The 1sσ level of PN²¹⁺ at R = 0.08 bohr

An electron in ℝ³ has H = −½Δ − 15/r_A − 7/r_B in atomic units, with A and B fixed 0.08 apart. In ξ = (r_A+r_B)/0.08 and η = (r_B−r_A)/0.08, 1sσ has axial angular momentum m = 0, no node in ξ and no node in η. We enclose the 1sσ eigenvalue E.

Bounds are rounded outwards (lower ones down, upper ones up). Gaps and percentages come from the printed numbers, unless stated otherwise.

At R = 0 the level is the 1s state of charge 22, at −242. At large R, 1sσ becomes A's n = 1 parabolic state with n₁ = 0, n₂ = 0, at −225/2.

With E = −(625/2)p², 2r_Ar_B(H−E) splits into
X = −∂(ξ²−1)∂ + p²(ξ²−1) − 1.76ξ on ξ > 1 and Y = −∂(1−η²)∂ + p²(1−η²) − 0.64η on |η| < 1.
Let α be X's lowest eigenvalue, and β Y's lowest. Both grow with p, and they cancel at the p of 1sσ. So any p and λ with α ≥ λ ≥ −β prove E ≥ −(625/2)p², and the reverse inequalities prove the reverse.

For a lower bound take p = 0.785 and λ = −0.32, and put ν = 1.76/2p = 176/157 and x = 1.57(ξ−1). Expand in Laguerre functions, f = e^(−x/2) Σ cₖLₖ(x). X is the diagonal 3.14(k+1/2) − ν(ν−1) − 1.76, plus D†D with D = x d/dx + x/2 − 19/157. D†D is a sum of squares that link neighbouring k. Dropping the squares that reach k ≥ 2 can only lower X + 0.32. It leaves a diagonal tail ≥ 6.27 and this form, exact in the proof and rounded here:
−0.005665c₀² + 3.134c₁² + (0.1210c₀ + c₁)².
Gaussian elimination, here and below on the exact form, gives the pivots 0.00898 (c₀), 2.50 (c₁). Each negative one counts an eigenvalue under λ, and with no negative pivot, α ≥ −0.32.

On series Σ (2l+1)uₗPₗ(η) of Legendre polynomials, Y − 0.32 has the form Σ [(2l+1)(l²+l−0.96)uₗ² + 0.64(l+1)(uₗ−uₗ₊₁)² + 0.616225(l+1)(l+2)(uₗ−uₗ₊₂)²/(2l+3)]. Dropping the squares that reach l ≥ 4 leaves a tail ≥ 19.04 and this symmetric 4×4 band matrix:
l | diagonal | to l+1 | to l+2 | pivot
0 | 0.09082 | −0.64 | −0.4108 | 0.0908
1 | 5.779 | −1.28 | −0.7395 | 1.27
2 | 28.81 | −1.92 | – | 13.2
3 | 79.94 | – | – | 78.1
With no negative pivot, β ≥ 0.32 and E ≥ −(625/2)(0.785)² ≥ −192.6.

For an upper bound keep every square, but set the coefficients with k ≥ 2 or l ≥ 4 to zero, which can only raise α and β. At p = 0.78, λ = −0.33 and ν = 44/39, X + 0.33 gives
−0.01464c₀² + 3.105c₁² + (0.1282c₀ + c₁)² + (−0.8718c₁)²,
which is about −0.082 at (c₀, c₁) = (23, −1), so α < −0.33. Y − 0.33 gives Σ [(2l+1)(l²+l−0.97)uₗ² + 0.64(l+1)(uₗ−uₗ₊₁)² + 0.6084(l+1)(l+2)(uₗ−uₗ₊₂)²/(2l+3)], which is about −0.98 at (u₀, u₁, u₂, u₃) = (32, 4, 1, 0). So β < 0.33 and E < −190.1.

Keeping N Laguerre and L Legendre terms, and tuning p, gives these bounds on E. The spreads are the distances between the two bounds on α, and on β, at the true p.
N | L | α spread | β spread | lower | upper | gap/(−E) | time
0 | 0 | – | – | −390 | none | – | 5 ms
2 | 2 | 0.0006 | 0.4 | −257 | −189 | 36% | 7 ms
2 | 4 | 0.0006 | 0.0004 | −191.04 | −190.93 | 0.058% | 7 ms
3 | 6 | 6×10⁻⁵ | 3×10⁻⁸ | −190.9548 | −190.9486 | 0.0032% | 8 ms
4 | 6 | 8×10⁻⁶ | 3×10⁻⁸ | −190.95120 | −190.95033 | 0.00046% | 7 ms
5 | 6 | 1×10⁻⁶ | 3×10⁻⁸ | −190.95074 | −190.95057 | 8.9×10⁻⁵% | 7 ms
6 | 6 | 3×10⁻⁷ | 3×10⁻⁸ | −190.950652 | −190.950614 | 2.0×10⁻⁵% | 5 ms
8 | 6 | 2×10⁻⁸ | 3×10⁻⁸ | −190.9506313 | −190.9506260 | 2.8×10⁻⁶% | 6 ms
The first row, with no squares, solves 2p + 0.88/p − 0.7744/p² = 2.4. With long cuts but one whole group of squares omitted, the bound is −260 without 0.64(1−η) (36% too low), −254 without p²(1−η²) (33% too low) and −192.3 without D†D (0.71% too low).

Uncertified, the eigenfunctions of X and Y for 1sσ have ⟨ξ⟩ = 1.675, ⟨ξ²⟩ = 3.253, ⟨η⟩ = 0.230 and ⟨η²⟩ = 0.368. So ⟨1/r_A⟩ = 25(1.675 + 0.230)/(3.253 − 0.368) = 16.5, ⟨1/r_B⟩ = 25(1.675 − 0.230)/(3.253 − 0.368) = 12.5. Their unrounded values give ⟨−½Δ⟩ = 144 and, by the virial theorem, dE/dR = 583.

Changing the number of η nodes from 0, cuts that reach a gap of 0.01% before rounding give:
level | ξ, η nodes | p | N | L | E
1sσ | 0, 0 | 0.78 | 3 | 5 | [−190.96, −190.94]
2pσ | 0, 1 | 0.46 | 3 | 5 | [−65.569, −65.566]
3dσ | 0, 2 | 0.29 | 3 | 5 | [−27.129, −27.127]
4fσ | 0, 3 | 0.22 | 4 | 6 | [−15.158, −15.157]
5gσ | 0, 4 | 0.18 | 5 | 7 | [−9.6876, −9.6875]